Weighted cluster bounds for the spinless t–V model on the square lattice at n = 1/2

Spinless fermions move on an infinite two-dimensional lattice. The bond vectors, in the lattice basis, are (1,0), (0,1). Each site has four bonds.

  H = Σ_bonds [−t T_ij + V q_i q_j],

with T_ij = c†_i c_j + h.c. and q_i = n_i − ½. Here t = 1 and V = 4. There are n = 1/2 fermions per site, and e is the ground-state energy per site. How well do clusters of 2 to 14 sites bound e from below?

Bounds are rounded outwards (lower ones down, upper ones up). Unless stated otherwise, gaps and percentages come from the printed numbers.

Single bonds. First write H as a sum of two-site operators h.
  2 per cell: h = −T_12 + 4 q_1 q_2. With N = 0 to 2 fermions the lowest levels are 1, −2 and 1.
The minima add, so e ≥ 2 × (−2) = −4.0000.

Upper bounds come from trial states. Uncorrelated sites, filled at random, have energy 0. A Hartree–Fock state in a doubled cell (densities that differ by up to 0.95 on equivalent sites) gives e ≤ −2.15967. Separate strips holding 9/10 of the bonds, in matrix-product states of bond dimension 50, give e ≤ −1.96541. A gap is the distance from a lower bound to −2.15967, relative to the energy 2.15967 gained over the uncorrelated sites.

Anderson's clusters. Averaging a ground state over the lattice's symmetries keeps its energy and gives equivalent terms equal means. So if a cluster operator h has the same total coefficient, for each type of term, as one cell of H, then e = ⟨h⟩, which is at least the lowest level λ of h over all sectors of particle number. Particle–hole symmetry makes a chemical potential unnecessary. A cluster's means refer to the lowest state of h, or to a mixture if there are several. The table gives the lower bound on e when each total is shared equally, and when the shares are optimized. Sites are named by position, so 10 is the site at (1,0).
row | sites | shape | bonds | largest sector | equal weights | optimized | gap | seconds
(a) | 00 01 10 | path | 2 | 3 | −2.73206 | −2.73206 | 27% | <0.1
(b) | 00 01 10 11 | 4-ring | 4 | 6 | −2.41422 | −2.41422 | 12% | <0.1
(c) | 00 01 02 11 | star | 3 | 6 | −2.43051 | −2.43051 | 13% | <0.1
(d) | 00 01 02 10 11 | 4-ring, one dangling site | 5 | 10 | −2.38799 | −2.32009 | 7.4% | <0.1
(e) | 01 10 11 12 21 | star | 4 | 10 | −2.30278 | −2.30278 | 6.6% | <0.1
(f) | 00 01 02 10 11 12 | two 4-rings | 7 | 20 | −2.36852 | −2.27142 | 5.2% | <0.1
(g) | 01 02 10 11 12 21 | 4-ring, two dangling sites | 6 | 20 | −2.32939 | −2.24698 | 4.0% | <0.1
(h) | 00 01 02 10 11 12 21 | two 4-rings, one dangling site | 8 | 35 | −2.31614 | −2.21692 | 2.7% | 0.1
(i) | 00 01 02 10 11 12 20 21 | three 4-rings | 10 | 70 | −2.29913 | −2.20323 | 2.0% | 0.1
(j) | 01 02 10 11 12 13 21 22 | two 4-rings, two dangling sites | 9 | 70 | −2.32322 | −2.19151 | 1.5% | 0.1
(k) | 00 01 02 10 11 12 20 21 22 | four 4-rings | 12 | 126 | −2.26943 | −2.19405 | 1.6% | 0.1
(l) | 01 02 03 10 11 12 13 21 22 | three 4-rings, one dangling site | 11 | 126 | −2.28682 | −2.18291 | 1.1% | 0.5
(m) | 01 02 03 10 11 12 13 21 22 23 | four 4-rings, one dangling site | 13 | 252 | −2.25988 | −2.17800 | 0.85% | 0.6
(n) | 01 02 10 11 12 13 20 21 22 31 | three 4-rings, two dangling sites | 12 | 252 | −2.27564 | −2.17493 | 0.71% | 0.5
(o) | 00 01 02 03 10 11 12 13 20 21 22 23 | six 4-rings | 17 | 924 | −2.25054 | −2.17573 | 0.74% | 1
(p) | 01 02 03 10 11 12 13 14 21 22 23 32 | four 4-rings, three dangling sites | 15 | 924 | −2.24349 | −2.16805 | 0.39% | 1
(q) | 01 02 03 10 11 12 13 20 21 22 23 30 31 32 | seven 4-rings | 20 | 3432 | −2.24101 | −2.16589 | 0.29% | 4
(r) | 01 02 03 10 11 12 13 14 20 21 22 23 31 32 | six 4-rings, one dangling site | 19 | 3432 | −2.24880 | −2.16539 | 0.26% | 31
With equal weights (f), (g), (h), (j), (n) and (r) each lose to some smaller cluster. Optimized, (h) with 7 sites beats every equal-weight row. At equal size, optimized (e) beats (d), (g) beats (f), (j) beats (i), (l) beats (k), (n) beats (m), (p) beats (o) and (r) beats (q) despite having fewer bonds.

Number the sites as listed, from 1. Row (d) has bonds 12 14 23 25 45. Its optimized weights round to
  h = −0.75(T_12 + T_25)/2 − 0.68(T_14 + T_45)/2 − 0.57 T_23 + 7.8(q_1 q_2 + q_2 q_5)/2 + 0.39(q_1 q_4 + q_4 q_5)/2 − 0.19 q_2 q_3.
With 0, 1, 2, … fermions the lowest levels are about 2.00, −2.03, −2.323, −2.323, −2.03, 2.00. The proved minimum gives e ≥ −2.32258. A separate certificate, not shown, has less rounded coefficients, and its own minimum over all particle numbers gives −2.32009.

Row (f) has bonds 12 14 23 25 36 45 56. Its optimized weights round to
  h = −0.82(T_12 + T_23 + T_45 + T_56)/4 − 0.6(T_14 + T_36)/2 − 0.58 T_25 + 7.91(q_1 q_2 + q_2 q_3 + q_4 q_5 + q_5 q_6)/4 − 2.55(q_1 q_4 + q_3 q_6)/2 + 2.64 q_2 q_5.
The levels are about 2.00, −1.90, −2.271, −2.272, −2.271, −1.90, 2.00. The proved minimum gives e ≥ −2.27181. A separate certificate with less rounded coefficients gives −2.27142.

Row (g) has bonds 12 14 25 34 45 46. Its optimized weights round to
  h = −0.43(T_12 + T_25)/2 − 0.57(T_14 + T_45)/2 − (T_34 + T_46)/2 − 0.11(q_1 q_2 + q_2 q_5)/2 + 7.87(q_1 q_4 + q_4 q_5)/2 + 0.24(q_3 q_4 + q_4 q_6)/2.
The levels are about 2.00, −2.246, −2.247, −2.20, −2.247, −2.246, 2.00. The proved minimum gives e ≥ −2.24699. A separate certificate with less rounded coefficients gives −2.24698.

Row (l) has bonds 12 15 23 26 37 45 56 58 67 69 89. In its certificate, h is the sum over rows of the coefficient times the average of the operators.
operators | equal share | mean at equal shares (uncertified) | optimized coefficient, rounded
T_ij, total −2:
  T_12 | 1/11 | 0.32 | −0.14
  T_15 | 1/11 | 0.22 | −0.18
  T_23 | 1/11 | 0.27 | −0.03
  T_26 | 1/11 | 0.17 | −0.24
  T_37 | 1/11 | 0.43 | −0.04
  T_45 | 1/11 | 0.33 | −0.26
  T_56 | 1/11 | 0.14 | −0.29
  T_58 | 1/11 | 0.20 | −0.16
  T_67 | 1/11 | 0.22 | −0.31
  T_69 | 1/11 | 0.23 | −0.22
  T_89 | 1/11 | 0.44 | −0.13
q_i q_j, total 8:
  q_1 q_2 | 1/11 | −0.23 | −0.87
  q_1 q_5 | 1/11 | −0.21 | 0.97
  q_2 q_3 | 1/11 | −0.21 | 0.3
  q_2 q_6 | 1/11 | −0.21 | 1.78
  q_3 q_7 | 1/11 | −0.23 | −0.23
  q_4 q_5 | 1/11 | −0.23 | −0.02
  q_5 q_6 | 1/11 | −0.21 | 3.84
  q_5 q_8 | 1/11 | −0.20 | 1.26
  q_6 q_7 | 1/11 | −0.21 | 0.53
  q_6 q_9 | 1/11 | −0.21 | 1.45
  q_8 q_9 | 1/11 | −0.24 | −1.01
The levels are about 2.00, −1.95, −2.133, −2.177, −2.183, −2.183, −2.177, −2.133, −1.95, 2.00. The proved minimum gives e ≥ −2.18305. A separate certificate with less rounded coefficients gives −2.18291. Equal weights let ⟨T_89⟩ exceed ⟨T_56⟩ by 0.30, and the optimum brings both to about 0.19.

Reweighting (l) gains 0.10391, or 82% of its gap at equal weights. By the unrounded bounds of separate runs, reweighting only q_i q_j gives 61% of that gain and only T_ij gives 31%.

The gap 0.02324 of (l) splits among the terms of H by the difference of their uncertified means:
term | coefficient per site | mean in the bound | in the best trial state | part of the gap
T_ij | −2 | 0.19124 | 0.15330 | 0.076
q_i q_j | 8 | −0.22505 | −0.23163 | −0.053

Result: −2.16539 ≤ e ≤ −2.15967, a gap of 0.26%. The lower bound comes from row (r), by a separate certificate that is not shown.